A one-dimensional atom ABC with contact forces

The real line holds one particle A of mass 2 and charge −1, one particle B of mass 5 and charge 1 and a fixed centre C of charge 1. H = Σpᵢ²/2mᵢ + Σgᵢⱼδ(xᵢ − xⱼ) over three pairs (ħ = 1), with the charges' products g(AB) = −1, g(AC) = −1 and g(BC) = 1. Is ABC stable, and where is the bottom E of its spectrum?

Decimal bounds, including those on the margin of stability, are rounded outwards (lower ones down, upper ones up). Percentages come from the printed bounds.

A pair of reduced mass μ has the cusp exp(−κ|x|), with κ = −μg: κ(AB) = 1 × 10/7 = 10/7, κ(AC) = 1 × 2 = 2 and κ(BC) = −1 × 5 = −5. So AB is bound at −½ × 10/7 × 1 = −5/7 and AC is bound at −½ × 2 × 1 = −1.

Share each particle's kinetic energy equally among its attractive pairs (two for A, one for B), which then have reduced masses μ(AB) = 20/9 and μ(AC) = 4. Dropping the BC repulsion leaves E ≥ −Σμg²/2 = −28/9 ≥ −3.1112.

Barta: E is at least the least Hψ/ψ of any positive ψ. The product ψ of the three cusps cancels every δ, and decays in each gap at the rate a = Σκ of the pairs spanning it. With vᵢ = −∂ᵢ ln ψ/mᵢ, the three orderings up to reflection have
ordering | a | v | Hψ/ψ = −Σ½mv²
ABC | 24/7, −3 | −12/7, 9/7, 0 | −144/49 − 405/98 = −99/14
ACB | 24/7, −25/7 | −12/7, 0, −5/7 | −144/49 − 125/98 = −59/14
BAC | −25/7, −3 | 5/7, −2/7, 0 | −125/98 − 4/49 = −19/14
The least value, in ABC, proves E ≥ −99/14 ≥ −7.0715. The rate between B and AC is −25/7, so ψ is not normalizable and is no trial state.

The v need not be a gradient. Squaring ∂ᵢ + mᵢvᵢ proves E ≥ −max Σ½mv² whenever the separation speeds of two neighbours, before and after their exchange, add up to at least −2g: 2 for AB, 2 for AC and −2 for BC. The centre C keeps v = 0. The optimum rounds to this, with v reversed and negated in mirror images.
ordering | v | Σ½mv²
ABC | −1.22, 0.49, 0 | 2.08865
ACB | −1.45, 0, 0 | 2.1025
BAC | −0.84, −0.55, 0 | 2.0665
In ACB, for instance, AC has 1.45 + 0.55 = 2 with CAB and CB has 0 − 0.49 = −0.49 with ABC. Hence E ≥ −2.1025.

For an upper bound, let the rate in a gap depend freely on the two groups that it separates: a = 2.7 for A–BC, 0.61 for B–AC and 1.7 for C–AB.
ordering | probability | v | Σ½mv² | contacts Σga
ABC | 0.1218 | −1.35, 0.2, 0 | 1.923 | −2.7 + 1.7 = −1
ACB | 0.3393 | −1.35, 0, 0.122 | 1.860 | −2.7 + 0.61 = −2.09
BAC | 0.5389 | −0.122, −0.545, 0 | 0.3342 | −0.61 − 1.7 = −2.31
The unrounded entries give E ≤ −1.0306, and sums of 3, 8 and 24 such functions give −1.2031, −1.2878 and −1.3016 (0.54 s).

Against E ≤ −1.3016, relative gaps are 139% for shared kinetic energy, 443% for Barta and 61% for the unrounded v, whose bound is −2.0894 (8 ms). Dropping the BC repulsion lowers that to −2.225. Uncertified, the optimum's multipliers (and the trial state) give probability 0.219 (0.444) to BAC, 0.403 (0.348) to ACB and 0.378 (0.208) to ABC, while ⟨δ⟩ is 1.85 (1.08) for AB, 2.33 (1.77) for AC and under 0.01 (0.25) for BC.

Thresholds are −1 for B + AC, −5/7 for C + AB and 0 for A + BC. So ABC is stable, by at least 0.3016 and at most 1.0894, against B + AC.